Local-energy lower bounds in the ¹Pᵉ sector of charges −1, −1, +3 with masses 1, 1, 1

Particles 1, 2 and 3 have charges −1, −1, +3 and masses 1, 1, 1, and move in continuous space. The first two are identical, with spin ½. With ħ = 1,
H = p₁²/2 + p₂²/2 + p₃²/2 − 3/r₁ − 3/r₂ + 1/r₁₂,
where r₁ and r₂ are measured from particle 3 and p₃ = −p₁ − p₂.
The ¹Pᵉ sector has L = 1, even parity and symmetry in the positions of 1 and 2. It has no s orbitals, so its continuum starts at E∞ = −0.5625, the 2p energy of the pair (1, 3), whose reduced mass is 0.5. Bound the bottom E₁ of its spectrum from below without knowing any higher level, with gaps relative to the binding energy B = E∞ − E₁.

Bounds and the final range are rounded outwards (lower ends down, upper ends up). Gaps come from the printed numbers.

Barta's inequality. Every function of the sector with L_z = 1 is A times a function of r₁, r₂, r₁₂, with wⱼ = xⱼ + iyⱼ and A = w₁z₂ − z₁w₂. Exchange symmetry forces a node on r₁ = r₂. Take φ = N exp(−S) with N = A(r₂² − r₁²), which needn't be normalizable. Writing ψ = φf gives ⟨H⟩ = ∫ |φ|² Σᵢ|∇ᵢf|²/(2mᵢ) + ⟨Hφ/φ⟩, so E₁ is at least the infimum of the local energy Hφ/φ = V + Σᵢ(ΔᵢS − |∇ᵢS|² + 2∇ᵢS·∇ᵢN/N)/(2mᵢ), as the kinetic energy annihilates N. The poles of the potential V cancel if S's slope in each distance is exactly that pair's reduced mass times its attraction, divided by 1 plus the order of N's zero where that pair meets, here 0.5 × 3/2 and −0.5 × 1/3. That gives S₀ = 0.75r₁ + 0.75r₂ − (1/6)r₁₂ and, with θᵢ the angle at particle i,
Hφ/φ = −83/72 + 0.125 cos θ₁ + 0.125 cos θ₂ − 0.5625 cos θ₃ + (3 + 1.5 cos θ₃)/(r₁ + r₂),
whose last term is positive and vanishes far out. The rest is least on a straight line, since a stationary triangle would need all three cosines' coefficients to share a strict sign. With particle 1, 2 or 3 in the middle it is −247/144, −247/144 or −49/144, so E₁ ≥ −247/144. Dropping the repulsion and p₃² gives −1.625, which is better. From above, 142 Hylleraas terms give E₁ ≤ −0.7108580, which sets the scale B ≈ 0.1484.

Cubic corrections. Take S = S₀ + P/(ℓ² + r₁² + r₂²) with ℓ = 10, where the cubic P leaves those slopes unchanged wherever two particles meet. Hφ/φ is concave in P, so the best P solves a convex problem. Its terms were dropped one at a time, always the one least missed on a sample of triangles. The table admits them in the reverse order, and gives the best bound so far:
term added | E₁ ≥ | gap/B
(r₁³ + r₂³) | −1.166 | 3.1
(r₁ + r₂)(r₁r₂ − r₁₂²) | −0.942 | 1.6
[r₁r₂(r₁ + r₂ − r₁₂) + r₁₂(r₁² + r₂²)/2] | −0.939 | 1.5
r₁₂³ | −0.859 | 1.0
r₁₂² | −0.82 | 0.74
(r₁² + r₂²) | −0.819 | 0.73
With all the terms, ℓ = 3 gives −0.878, ℓ = 6 gives −0.84, ℓ = 30 gives −0.892 and ℓ = 70 gives −1.016.

Certificates. Clearing denominators turns Hφ/φ − E into a polynomial of degree 12, and its Bernstein coefficients are checked to be nonnegative on boxes of size and shape that cover all triangles, however large. With P's coefficients rounded, which can cost a little,
P = −0.54(r₁³ + r₂³) proves E₁ ≥ −1.168;
P = −0.33(r₁³ + r₂³) − 0.18(r₁ + r₂)(r₁r₂ − r₁₂²) proves E₁ ≥ −0.945;
P = 0.69r₁₂² − 0.45(r₁³ + r₂³) − 0.14r₁₂³ − 0.3(r₁ + r₂)(r₁r₂ − r₁₂²) + 0.22[r₁r₂(r₁ + r₂ − r₁₂) + r₁₂(r₁² + r₂²)/2] proves E₁ ≥ −0.824. On a few triangles, the local energy of S₀ compares as follows with that for the last P, whose three parts use the unrounded slopes:
r₁, r₂, r₁₂ | Hφ/φ for S₀ | S's three slopes | V | terms linear in S | quadratic term | Hφ/φ
3, 6, 3 | −1.22 | 0.658, 0.475, −0.0456 | −1.17 | 1.36 | −0.98 | −0.79
3, 6, 9 | −0.17 | 0.736, 0.565, 0.0264 | −1.39 | 1.28 | −0.48 | −0.59
3, 15, 12 | −1.47 | 0.714, 0.248, 0.137 | −1.1167 | 1.1853 | −0.7038 | −0.6352
3, 15, 18 | −0.26 | 0.795, 0.292, 0.130 | −1.14444 | 1.11176 | −0.64332 | −0.67600
6, 9, 12 | −0.64 | 0.612, 0.418, 0.133 | −0.75 | 0.55 | −0.61 | −0.81
12, 15, 3 | −1.55 | 0.522, 0.382, −0.0602 | −0.117 | 0.222 | −0.629 | −0.524

What holds the cubic bound down at ℓ = 10. The dual optimum (uncertified) is a distribution over the triangles where Hφ/φ is least, here with r₁ ≤ r₂. Each row merges nearby triangles and shows the heaviest:
weight | r₁, r₂, r₁₂
48% | 7.4, 7.5, 12.8
31% | 2.10, 4.78, 2.68 (flat)
17% | infinitely large, as ≈ 0 : 1.00 : 1.00 (flat)
2% | 0.01, 7.63, 7.62 (flat)
2% | 10.2, 27.2, 36.4
< 1% | all others

Higher degrees. Take S = S₀ + P/(ℓ² + r₁² + r₂²)ⁿ, with P of degree 2n + 1 and ℓ from a coarse scan:
n | coefficients | ℓ | E₁ ≥ | gap/B | seconds
1 | 6 | 10 | −0.819 | 0.73 | 0.7
2 | 23 | 20 | −0.71499 | 0.028 | 5
3 | 55 | 20 | −0.711395 | 0.0036 | 20
4 | 106 | 10 | −0.7109289 | 4.8e-4 | 70
So −0.7109289 ≤ E₁ ≤ −0.7108580. The binding energy lies between 0.1483580 and 0.1484289.